Solvable potentials from below for a quadratic-plus-quartic potential on the line

(a) A particle on the line has H = −d²/dx² + V with V = 4x⁴ + x²/2 (ħ²/2m = 1). E₀ < E₁ < … are its levels among even states. Bound the first levels from below, each by its own solvable potential, and enclose the spacing E₁ − E₀.
(b) As in (a), with V = 4x⁴ + 4x².

Bounds are rounded outwards (lower ones down, upper ones up). Percentages and bounds on E₁ − E₀ come from the rounded numbers as printed.

(a) By symmetry all formulas are written for x > 0.

By the min–max principle, V ≥ V₀ + C everywhere puts each level at least C above the matching level of V₀. The best V₀ can differ for each n.

Level n = 0. The harmonic potential V₀ = 9x²/4 has levels eₙ = (3/2)(4n + 1). Since
  V − V₀ + 1/5 = 4x⁴ − 7x²/4 + 1/5 = 4(x² − 7/32)² + 11/1280 ≥ 0
min–max gives E₀ ≥ 3/2 − 1/5 = 13/10.

Level n = 1. The harmonic potential V₀ = 9x² has levels eₙ = 3(4n + 1). Since
  V − V₀ + 289/64 = 4x⁴ − 17x²/2 + 289/64 = 4(x² − 17/16)² ≥ 0
min–max gives E₁ ≥ 15 − 289/64 = 671/64.

Level n = 2. With the same comparison to V₀ = 9x², min–max gives E₂ ≥ 27 − 289/64 = 1439/64.

Upper bounds. The eigenvalues of H on any two-dimensional subspace, its Ritz values, lie above E₀ and E₁ in turn. Take φ = e^(−3x²/2) and the orthogonal χ = (x² − 1/6)φ. Matrix elements are taken as (g, Hh) = ∫(g′h′ + Vgh). Averaging over the normalized φ², ⟨xⁿ⁺²⟩/⟨xⁿ⟩ = (n + 1)/6, so ⟨x²⟩ = 1/6, ⟨x⁴⟩ = 1/12, ⟨x⁶⟩ = 5/72 and ⟨x⁸⟩ = 35/432. Then
  (φ, Hφ) = ⟨4x⁴ + 19x²/2⟩ = 1/3 + 19/12 = 23/12
  (φ, Hχ) = ⟨4x⁶ + 53x⁴/6 − 91x²/12⟩ = 5/18 + 53/72 − 91/72 = −1/4
  (χ, Hχ) = ⟨4x⁸ + 49x⁶/6 − 271x⁴/18 + 451x²/72⟩ = 35/108 + 245/432 − 271/216 + 451/432 = 49/72
  ‖χ‖² = ⟨x⁴ − x²/3 + 1/36⟩ = 1/12 − 1/18 + 1/36 = 1/18
The Ritz values solve (E − 23/12)(E − 49/4) = 9/8, so E₀ ≤ 85/12 − √((31/6)² + 9/8) = 85/12 − √4006/12 < 1.81 and E₁ ≤ 85/12 + √((31/6)² + 9/8) = 85/12 + √4006/12 < 12.36.

So 1.30 ≤ E₀ ≤ 1.81 and 10.48 ≤ E₁ ≤ 12.36, which gives 8.67 ≤ E₁ − E₀ ≤ 11.06. Numerically (not certified) the levels are 1.795, 12.224 and 26.391, so the lower bounds 1.30, 10.48 and 22.48 miss by 4.7%, 17% and 38% of the first spacing.

(b) Level n = 0. The harmonic potential V₀ = 25x²/4 has levels eₙ = (5/2)(4n + 1). Since
  V − V₀ + 1/3 = 4x⁴ − 9x²/4 + 1/3 = 4(x² − 9/32)² + 13/768 ≥ 0
min–max gives E₀ ≥ 5/2 − 1/3 = 13/6.

Level n = 1. The harmonic potential V₀ = 9x² has levels eₙ = 3(4n + 1). Since
  V − V₀ + 25/16 = 4x⁴ − 5x² + 25/16 = 4(x² − 5/8)² ≥ 0
min–max gives E₁ ≥ 15 − 25/16 = 215/16.

Level n = 2. The harmonic potential V₀ = 49x²/4 has levels eₙ = (7/2)(4n + 1). Since
  V − V₀ + 13/3 = 4x⁴ − 33x²/4 + 13/3 = 4(x² − 33/32)² + 61/768 ≥ 0
min–max gives E₂ ≥ 63/2 − 13/3 = 163/6.

Upper bounds. Take φ = e^(−7x²/4) and the orthogonal χ = (x² − 1/7)φ. Averaging over the normalized φ², ⟨xⁿ⁺²⟩/⟨xⁿ⟩ = (n + 1)/7, so ⟨x²⟩ = 1/7, ⟨x⁴⟩ = 3/49, ⟨x⁶⟩ = 15/343 and ⟨x⁸⟩ = 15/343. Then
  (φ, Hφ) = ⟨4x⁴ + 65x²/4⟩ = 12/49 + 65/28 = 503/196
  (φ, Hχ) = ⟨4x⁶ + 439x⁴/28 − 261x²/28⟩ = 60/343 + 1317/1372 − 261/196 = −135/686
  (χ, Hχ) = ⟨4x⁸ + 423x⁶/28 − 1819x⁴/98 + 1241x²/196⟩ = 60/343 + 6345/9604 − 5457/4802 + 1241/1372 = 2899/4802
  ‖χ‖² = ⟨x⁴ − 2x²/7 + 1/49⟩ = 3/49 − 2/49 + 1/49 = 2/49
The Ritz values solve (E − 503/196)(E − 2899/196) = 18225/19208, so E₀ ≤ 243/28 − √((599/98)² + 18225/19208) < 2.49 and E₁ ≤ 243/28 + √((599/98)² + 18225/19208) < 14.87.

So 2.16 ≤ E₀ ≤ 2.49 and 13.43 ≤ E₁ ≤ 14.87, which gives 10.94 ≤ E₁ − E₀ ≤ 12.71. Numerically (not certified) the levels are 2.484, 14.794 and 30.274, so the lower bounds 2.16, 13.43 and 27.16 miss by 2.6%, 11% and 25% of the first spacing.